Contact forces on a line: energy bounds for AAAABB with masses 3 : 1

Particles on a continuous line, at zero total momentum, have H = Σpᵢ²/2mᵢ − Σgᵢⱼ δ(xᵢ − xⱼ), with ħ = 1, masses m_A = 3 and m_B = 1, and couplings g_AA = 1, g_AB = 1 and g_BB = 0. Like particles are bosons. Bound the bottom E of the spectrum of AAAABB, and test its stability.

Bounds given as decimals are rounded outwards (lower ones down, upper ones up), and decimal values of ε down. Percentages come from the printed numbers.

Pairs. If the kinetic energy is shared out as Σaᵢⱼpᵢⱼ², with pᵢⱼ conjugate to xᵢ − xⱼ, each attractive pair contributes at least −g²/4a. With μ the reduced mass, the naive a = 1/(10μ) drops the pairs' overall motion, and Hall and Post's a = (mᵢ + mⱼ)/(2μΣm) does not. Their optimized version also mixes spectators' momenta into each pᵢⱼ (particles are numbered alphabetically). Percentages are gaps to the best upper bound, relative to its size.
The attractive pairs AA and AB get a = (1/15, 2/15) and E ≥ 6 × (−15/4) + 8 × (−15/8) = −75/2 (130%), or a = (1/7, 4/21) and E ≥ 6 × (−7/4) + 8 × (−21/16) = −21 (29%). With p₁₂ = (p₁ − p₂)/2 and p₁₅ = (p₁ − p₅)/2 + (13/51)(p₂ + p₃ + p₄) + (29/102)p₆, the shares can be a = (0.1423, 0.2027), rounded down, and E ≥ −20.41 (25%).

Orderings. Cut space into the orderings of the particles, and split each contact's g into shares y and y′ for the two orderings that meet there. In one ordering, give the particles numbers u that step up by y from left to right. Completing the squares |∂ᵢΨ + 2mᵢuᵢΨ|², with Σmu shifted to 0, absorbs those shares and leaves the energy ε = −2[Σmu² − (Σmu)²/Σm], so E ≥ min ε. One choice is y = g/2. Another is Barta's, 2mᵢuᵢ = −∂ᵢ ln ψ for ψ = exp(−Σκᵢⱼ|xᵢ − xⱼ|) with κ = μg, and then ε is ψ's local energy. Mirror images are counted together.
Here κ = 3/2 (AA), 3/4 (AB) and 0 (BB).
ordering | ε for y = g/2 | 2mu from ψ | its ε
AAAABB | −90/7 | −6, −3, 0, 3, 3, 3 | −18
AAABAB | −517/28 | −6, −3, 0, 3/2, 9/2, 3 | −33/2
AAABBA | −405/28 | −6, −3, 0, 3/2, 3/2, 6 | −63/4
AABAAB | −537/28 | −6, −3, 0, 3/2, 9/2, 3 | −63/4
AABABA | −661/28 | −6, −3, 0, 3/2, 3/2, 6 | −15
AABBAA | −15 | −6, −3, 0, 0, 3, 6 | −15
ABAAAB | −493/28 | −6, −3/2, −3/2, 3/2, 9/2, 3 | −63/4
ABAABA | −87/4 | −6, −3/2, −3/2, 3/2, 3/2, 6 | −15
BAAAAB | −55/4 | −3, −9/2, −3/2, 3/2, 9/2, 3 | −33/2
Halving is limited by AABABA, where u = (0, 1/2, 1, 3/2, 2, 5/2) and E ≥ −2[125/4 − (33/2)²/14] = −661/28 (45%). Barta's choice is limited by AAAABB, and gives E ≥ −18 (10%).

Best shares. Maximizing min ε, with y + y′ ≥ g at each contact, is a convex problem, whose solution is rounded here. The last column compares its multipliers with the orderings' probabilities in the best one-term trial state, each rounded so that they add up to 1.
ordering | y | ε | probability
AAAABB | 0.5, 0.5, 0.5, 0.852, 0 | −16.30 | 0.199 / 0.188
AAABAB | 0.5, 0.5, 0.65, 0.148, 0.64 | −16.31 | 0.142 / 0.141
AAABBA | 0.5, 0.5, 0.705, 0, 0.36 | −16.30 | 0.064 / 0.067
AABAAB | 0.5, 0.456, 0.35, 0.5, 0.671 | −16.32 | 0.137 / 0.138
AABABA | 0.5, 0.502, 0.295, 0.465, 0.329 | −16.31 | 0.063 / 0.065
AABBAA | 0.5, 0.535, 0, 0.535, 0.5 | −16.29 | 0.026 / 0.028
ABAAAB | 0.267, 0.544, 0.5, 0.5, 0.695 | −16.31 | 0.162 / 0.163
ABAABA | 0.305, 0.498, 0.5, 0.498, 0.305 | −16.30 | 0.037 / 0.039
BAAAAB | 0.733, 0.5, 0.5, 0.5, 0.733 | −16.30 | 0.170 / 0.171
So E ≥ −16.32, and with six decimals in y, E ≥ −16.302 (0.074%, 0.1 s).

Upper bounds. The state exp(−Σ c × gap between neighbours) is continuous if each rate c depends only on the two groups that the gap separates, and an ordering then has weight Π1/c, as does its mirror image.
Barta's ψ has c = 6 (A|AAABB), 3 (B|AAAAB), 9 (AA|AABB), 15/2 (AB|AAAB), 6 (BB|AAAA), 9 (AAA|ABB) and 9 (AAB|AAB), and the weighted mean of its ε gives E ≤ −16.26. Rates (6.1, 2.9, 9, 7.6, 5.7, 8.9, 9.1) give −16.283, and a sum of six such terms gives −16.290 (6.6 s).

Result. The same method bounds the fragments, whose energies are the break-up thresholds. For the whole cluster, −16.302 ≤ E ≤ −16.290. The thresholds obey E(AAAAB) ≥ −11.832, E(AAABB) ≥ −8.176, E(AAAA) + E(BB) ≥ −7.500 and E(AAAB) + E(AB) ≥ −5.917, and the rest are no lower than the last, so AAAABB is stable by at least 4.4.